The muonic ion pμμ with rounded masses: bounding the mean distance between particles 1 and 2 from both sides by a moment bootstrap

Particles 1, 2 and 3 move with masses 1, 1 and 9 and charges −1, −1 and 1, and their centre of mass is at rest. The distances of 1 and 2 from 3 are a and b, and from each other u. Throughout, ∇² stands for Σ∇ᵢ²/mᵢ and ∇f·∇g for Σ∇ᵢf·∇ᵢg/mᵢ, summed over the moving particles. E is the ground-state energy. In units with ħ = 1, in which the Coulomb energy of unit charges at unit distance is 1,
  H = −∇²/2 + V, with V = −1/a − 1/b + 1/u.
Take it as known from a trial state that E ≤ −0.47252. The trial state's other means are not bounds, however. The task is to bound the mean distance between particles 1 and 2 in the exact state, without a basis set.

The configurations are |a − b| ≤ u ≤ a + b. The cosines of the triangle's angles at 1, 2 and 3 are c₁ = (a² + u² − b²)/(2au), c₂ = (b² + u² − a²)/(2bu) and c = (a² + b² − u²)/(2ab). The lowest state is unique and has no nodes, so it is a function of a, b and u that is symmetric in a and b. With Δ = ∇²,
  |∇a|² = 10/9, |∇b|² = 10/9, |∇u|² = 2, ∇a·∇b = c/9, ∇a·∇u = c₁, ∇b·∇u = c₂, Δa = 20/(9a), Δb = 20/(9b), Δu = 4/u.
The quantity to bound is the mean of O = u. In the trial state, which comes from a large variational calculation, this mean is about 5.0 (computed).

Let ψ be the lowest state, ⟨X⟩ the mean of X with weight |ψ|², and g = ∇ ln ψ. For any function f, ⟨f(H − E)⟩ = 0, which after integrating by parts reads
  ⟨f|g|²/2 + f(V − E) − Δf/4⟩ = 0.
For any vector field Y, integrating by parts gives
  ⟨Y·g + div Y/2⟩ = 0,
where div(h∇v) = ∇h·∇v + hΔv. Here Y and ∇f must stay bounded near the charges, have no jumps, and grow at most like a power, so that no boundary term is left. The bootstrap keeps a few of these identities, forgets that they come from a wave function, and allows any probability distribution of the configuration and of g that satisfies them. The bound is the most extreme mean of any allowed distribution. An identity that this distribution already satisfies can't improve it alone. One that it violates may not either, if other distributions tie with it. To prove a bound, add the identities with multipliers, so that f and Y become sums, and κ multiplies the virial theorem, ⟨|g|²/2 − V′/2⟩ = 0, where V′ is the derivative of V with respect to a dilation, which multiplies each term by its degree in length. Completing the square in g gives
  ⟨f(V − E) − κV′/2 − Δf/4 + div Y/2 − |Y|²/(2(f + κ))⟩ ≤ 0, provided that f ≥ 0 and f + κ ≥ 0.
As f ≥ 0, this stays true with E raised to −0.47252. Call the function in these brackets U. Then if O + U ≥ C everywhere, ⟨O⟩ ≥ C, and if O − U ≤ C everywhere, ⟨O⟩ ≤ C. “Proved” means that this was verified rigorously for all configurations by Bernstein subdivision. Proved bounds are rounded outwards. Limits are for ε → 0⁺, and a vanishing probability can still add to a mean that is large there. The distributions are rounded, so they meet even the kept identities only to within about 3% of their terms.

Each round scans a list of 25 simple identities for single additions, taking each f with its matching Y. It also looks for groups, by adding all the identities up to some degree and, if they gain, dropping the least useful in turn. It sets aside additions that gain too little, are numerically doubtful, or would bring more than 8 new identities or 18 in all. Of the rest it keeps the one with the largest estimate of ln(old gap/new gap)/(n + 1), even if another has a better bound. Here n is the number of identities added, and the gap is to the trial state's mean of O. Any other additions shown are picked afterwards, and only if their bounds are worse and don't nearly tie. The tests on the distributions also come afterwards, and play no part in the choice.

First the lower bound. Start with (1) and (2):
  (1) f = 1: ⟨|g|²⟩/2 − ⟨1/a⟩ − ⟨1/b⟩ + ⟨1/u⟩ − E = 0.
  (2) Y = ∇a + ∇b: ⟨∇a·g⟩ + ⟨∇b·g⟩ + 10⟨1/a⟩/9 + 10⟨1/b⟩/9 = 0.
With f = 3.3 and Y = 3∇a + 3∇b, ⟨O⟩ ≥ 1.8 is proved.
The allowed distribution with the smallest ⟨O⟩ is about this one (computed), which no wave function has:
  probability 1 at a = 1/ε + 2, b = 1/ε, u = 2 (both far away, in line on the same side of 3), with g = −0.909∇a − 0.909∇b
  probability 2ε at a = 2 + ε, b = ε, u = 2 (particle 2 at 3, in line on the same side of 3), with g = −0.909∇a − 0.909∇b

Round 1. Some of the candidate identities, tested on this distribution with E = −0.47252:
  (3) Y = ∇u: ⟨∇u·g⟩ + 2⟨1/u⟩ = 0.
    Here the left side is 0 + 1.00 ≈ 1.00.
  (4) f = a + b: ⟨(a + b)|g|²⟩/2 − 5⟨1/a⟩/9 − 5⟨1/b⟩/9 − 2 − ⟨a/b⟩ + ⟨a/u⟩ − ⟨b/a⟩ + ⟨b/u⟩ − E⟨a + b⟩ = 0.
    Here the left side tends to +∞.
  (5) Y = a∇b + b∇a: ⟨b∇a·g⟩ + ⟨a∇b·g⟩ + 10⟨a/b⟩/9 + 10⟨b/a⟩/9 + ⟨c⟩/9 = 0.
    Here the left side tends to −∞.
  (6) The virial theorem, from ⟨[H, G]⟩ = 0 for the generator G of dilations: ⟨|g|²⟩/2 − ⟨1/a⟩/2 − ⟨1/b⟩/2 + ⟨1/u⟩/2 = 0.
    Here the left side is 1.01 + 0 − 1.00 + 0.25 ≈ 0.26.
  (7) Y = u∇u: ⟨u∇u·g⟩ + 3 = 0.
    Here the left side is 0 + 3.00 ≈ 3.00.
  (8) f = ab: ⟨ab|g|²⟩/2 − 5⟨a/b⟩/9 − 5⟨b/a⟩/9 − ⟨a⟩ + ⟨ab/u⟩ − ⟨b⟩ − ⟨c⟩/18 − E⟨ab⟩ = 0.
    Here the left side tends to +∞.
  (9) Y = ab∇a + ab∇b: ⟨ab∇a·g⟩ + ⟨ab∇b·g⟩ + ⟨a(30 + c)⟩/18 + ⟨b(30 + c)⟩/18 = 0.
    Here the left side tends to −∞.
Adding identities to those kept so far would give (computed):
  (3): ⟨O⟩ ≥ 2.1
  (3), (4), (5), (6) and (7): ⟨O⟩ ≥ 3.0
  (8) and (9): no gain (meaning under about 1% of what is left to gain)
  (6): ⟨O⟩ ≥ 2.4
Keep (3), (4), (5), (6) and (7). Leaving one of them out would give, for example (computed):
  (3), (4), (5) and (6) alone: ⟨O⟩ ≥ 2.7
  (3), (4), (5) and (7) alone: ⟨O⟩ ≥ 2.5
With f = 4 + 0.4a + 0.4b, Y = (7 + 0.4b)∇a + (7 + 0.4a)∇b + (0.45u − 0.9)∇u and κ = 7, ⟨O⟩ ≥ 3.01 is proved.
One more round was tried, but did not end in a better proved bound.

Now the upper bound. Start with (1) and (2).
No bound is found with these alone, so the search first adds (10), (11) and (12):
  (10) f = a² + b²: ⟨(a² + b²)|g|²⟩/2 − 10/3 − ⟨a²/b⟩ + ⟨a²/u⟩ − ⟨a⟩ − ⟨b²/a⟩ + ⟨b²/u⟩ − ⟨b⟩ − E⟨a² + b²⟩ = 0.
  (11) Y = a²∇b + b²∇a: ⟨b²∇a·g⟩ + ⟨a²∇b·g⟩ + 10⟨a²/b⟩/9 + 10⟨b²/a⟩/9 + ⟨ac⟩/9 + ⟨bc⟩/9 = 0.
  (12) Y = a²∇a + b²∇b: ⟨a²∇a·g⟩ + ⟨b²∇b·g⟩ + 20⟨a⟩/9 + 20⟨b⟩/9 = 0.
With f = 22 + 1.77a² + 1.77b² and Y = (20 + 0.2a² + 1.6b²)∇a + (20 + 1.6a² + 0.2b²)∇b, ⟨O⟩ ≤ 10.8 is proved.

Round 1. Some of the candidate identities:
  (13) f = u: ⟨u|g|²⟩/2 − ⟨1/u⟩ + 1 − ⟨u/a⟩ − ⟨u/b⟩ − E⟨u⟩ = 0.
  (14) Y = a∇u + b∇u: ⟨(a + b)∇u·g⟩ + ⟨c₁ + c₂⟩/2 + 2⟨a/u⟩ + 2⟨b/u⟩ = 0.
Adding identities to those kept so far would give (computed):
  (3): ⟨O⟩ ≤ 9.1
  (3), (4), (13) and (14): ⟨O⟩ ≤ 6.8
  (6): ⟨O⟩ ≤ 10.4
Keep (3), (4), (13) and (14). Leaving one of them out would give, for example (computed):
  (3), (13) and (14) alone: ⟨O⟩ ≤ 8.8
  (3), (4) and (13) alone: ⟨O⟩ ≤ 7.4
With f = 15.3 − 3.7a − 3.7b + 3.7u + 2.3a² + 2.3b² and Y = (12 + 0.3a² + 2.07b²)∇a + (12 + 2.07a² + 0.3b²)∇b + (−4.3 + 0.2a + 0.2b)∇u, ⟨O⟩ ≤ 6.9 is proved.
The allowed distribution with the largest ⟨O⟩ is about this one (computed), which no wave function has:
  probability 0.671 at a = 7.42, b = 1.52, u = 7.37 (82° apart as seen from 3), with g = −0.24∇a − 0.896∇b + 0.018∇u
  probability 0.24 at a = 5.885, b = 1.425, u = 7.31 (in line on opposite sides of 3), with g = −0.267∇a − 0.846∇b + 0.028∇u
  probability 0.089 at a = 2.7, b = 1.1, u = 1.6 (in line on the same side of 3), with g = −0.625∇a − 1.03∇b + 0.13∇u
  probability 18ε⁴ at a = 1/ε² + 1/ε, b = 1/ε, u = 1/ε² (both far away, in line on the same side of 3), with g = −0.13∇a − 0.9∇b
  probability 14ε³ at a = 1/ε + ε, b = ε, u = 1/ε (particle 2 at 3, particle 1 far away, in line on the same side of 3), with g = −0.13∇a − 0.9∇b
  probability 0.2ε at a = 8 + ε, b = ε, u = 8 (particle 2 at 3, in line on the same side of 3), with g = −0.19∇a − 0.889∇b + 0.017∇u
  probability 0.095ε at a = 0.005 + ε, b = ε, u = 0.005 (particle 2 at 3, in line on the same side of 3), with g = −0.784∇a − 0.784∇b + 0.281∇u

Round 2. Some of the candidate identities, tested on this distribution with E = −0.47252:
  (6) as above.
    Here the left side is 0.495 − 0.082 − 0.493 + 0.090 ≈ 0.010.
  (15) Y = a²∇u + b²∇u: ⟨(a² + b²)∇u·g⟩ + 2⟨a²/u⟩ + 2⟨b²/u⟩ + ⟨ac₁⟩ + ⟨bc₂⟩ = 0.
    Here the left side is −5.0 + 13.1 + 0.7 + 6.5 + 0.3 ≈ 15.6.
  (7) as above.
    Here the left side is −3.05 + 3.00 ≈ −0.05.
  (16) Y = u∇a + u∇b: ⟨u∇a·g⟩ + ⟨u∇b·g⟩ + ⟨c₁ + c₂⟩/2 + 10⟨u/a⟩/9 + 10⟨u/b⟩/9 = 0.
    Here the left side is −1.70 − 6.67 + 0.59 + 1.13 + 6.91 ≈ 0.26.
  (17) Y = a∇a + b∇b: ⟨a∇a·g⟩ + ⟨b∇b·g⟩ + 10/3 = 0.
    Here the left side is −1.72 − 1.45 + 3.33 ≈ 0.16.
Adding identities to those kept so far would give (computed):
  (6): no gain
  (15): ⟨O⟩ ≤ 6.46
  (7): no gain
  (16): ⟨O⟩ ≤ 6.79
  (17): ⟨O⟩ ≤ 6.80
Keep (15). With f = 14.7 − 3.4a − 3.4b + 3.4u + 2.31a² + 2.31b² and Y = (11.6 + 0.4a² + 2.08b²)∇a + (11.6 + 2.08a² + 0.4b²)∇b + (−3.6 − 0.1a − 0.1b + 0.04a² + 0.04b²)∇u, ⟨O⟩ ≤ 6.53 is proved.
The allowed distribution with the largest ⟨O⟩ is about this one (computed), which no wave function has:
  probability 0.43 at a = 10.38, b = 1.62, u = 10.58 (93° apart as seen from 3), with g = −0.23∇a − 0.894∇b + 0.0015∇u
  probability 0.38 at a = 2, b = 2, u = 4 (in line on opposite sides of 3), with g = −0.649∇a − 0.649∇b + 0.11∇u
  probability 0.19 at a = 3.2, b = 1.1, u = 2.1 (in line on the same side of 3), with g = −0.541∇a − 0.991∇b + 0.11∇u
  probability 3.9ε³ at a = 1/ε + ε, b = ε, u = 1/ε (particle 2 at 3, particle 1 far away, in line on the same side of 3), with g = −0.17∇a − 0.9∇b − 0.017∇u
  probability 2.6ε⁴ at a = 1/ε² + 1/ε, b = 1/ε, u = 1/ε² (both far away, in line on the same side of 3), with g = −0.17∇a − 0.9∇b − 0.017∇u
  probability 0.18ε at a = 8 + ε, b = ε, u = 8 (particle 2 at 3, in line on the same side of 3), with g = −0.23∇a − 0.89∇b + 0.011∇u
  probability 0.06ε at a = 0.005 + ε, b = ε, u = 0.005 (particle 2 at 3, in line on the same side of 3), with g = −0.789∇a − 0.789∇b + 0.245∇u

Round 3. Some of the candidate identities, tested on this distribution with E = −0.47252:
  (16) as above.
    Here the left side is −2.19 − 5.84 + 0.64 + 1.47 + 5.97 ≈ 0.05.
  (7) as above.
    Here the left side is −3.20 + 3.00 ≈ −0.20.
  (18) Y = u²∇a + u²∇b: ⟨u²∇a·g⟩ + ⟨u²∇b·g⟩ + 10⟨u²/a⟩/9 + 10⟨u²/b⟩/9 + ⟨u(c₁ + c₂)⟩ = 0.
    Here the left side is −16.6 − 54.7 + 8.8 + 54.4 + 8.4 ≈ 0.3.
  (19) Y = u²∇u: ⟨u²∇u·g⟩ + 4⟨u⟩ = 0.
    Here the left side is −23.5 + 25.9 ≈ 2.4.
  (20) f = au + bu: ⟨(au + bu)|g|²⟩/2 − ⟨c₁ + c₂⟩/2 − ⟨a/u⟩ − 5⟨u/a⟩/9 − ⟨b/u⟩ − 5⟨u/b⟩/9 + ⟨a⟩ − ⟨au/b⟩ − ⟨bu/a⟩ + ⟨b⟩ − 2⟨u⟩ − E⟨au + bu⟩ = 0.
    Here the left side is 30.2 − 0.6 − 0.9 − 0.7 − 0.4 − 3.0 + 5.8 − 47.3 − 2.4 + 1.7 − 12.9 + 30.7 ≈ 0.2.
  (21) Y = au∇b + bu∇a: ⟨bu∇a·g⟩ + ⟨au∇b·g⟩ + 10⟨au/b⟩/9 + 10⟨bu/a⟩/9 + ⟨ac₂⟩/2 + ⟨bc₁⟩/2 + ⟨uc⟩/9 = 0.
    Here the left side is −3.7 − 52.7 + 52.5 + 2.6 + 0.5 + 0.8 − 0.1 ≈ −0.1.
  (22) Y = ab∇u: ⟨ab∇u·g⟩ + 2⟨ab/u⟩ + ⟨ac₂⟩/2 + ⟨bc₁⟩/2 = 0.
    Here the left side is −4.10 + 2.76 + 0.52 + 0.83 ≈ 0.01.
  (8) as above.
    Here the left side is 4.41 − 2.85 − 0.28 − 5.83 + 1.38 − 1.67 + 0.01 + 4.45 ≈ −0.38.
  (23) Y = au∇u + bu∇u: ⟨(au + bu)∇u·g⟩ + 3⟨a⟩ + 3⟨b⟩ + ⟨u(c₁ + c₂)⟩/2 = 0.
    Here the left side is −25.5 + 17.5 + 5.0 + 4.2 ≈ 1.2.
  (6) as above.
    Here the left side is 0.471 − 0.145 − 0.434 + 0.113 ≈ 0.005.
Adding identities to those kept so far would give (computed):
  (7), (8), (16), (18), (19), (20), (21) and (22): ⟨O⟩ ≤ 5.86
  (23): ⟨O⟩ ≤ 6.43
  (6): no gain
  (7): ⟨O⟩ ≤ 6.44
Keep (7), (8), (16), (18), (19), (20), (21) and (22). Leaving one of them out would give, for example (computed):
  (7), (16), (18), (19), (20), (21) and (22) alone: ⟨O⟩ ≤ 6.27
  (7), (8), (16), (18), (19), (20) and (21) alone: ⟨O⟩ ≤ 6.02
With f = 10.8 − 2.3a − 2.3b + 0.9u + 1.5888a² − 0.9ab + au + 1.5888b² + bu and Y = (8.6 − 1.2u + 0.218a² + 1.08b² + bu + 0.25u²)∇a + (8.6 − 1.2u + 1.08a² + au + 0.218b² + 0.25u²)∇b + (−4.62 + 1.26a + 1.26b − 0.5u − 0.009a² − 0.6ab − 0.009b² + 0.06u²)∇u, ⟨O⟩ ≤ 5.91 is proved.

Together, 3.01 ≤ ⟨O⟩ ≤ 5.91.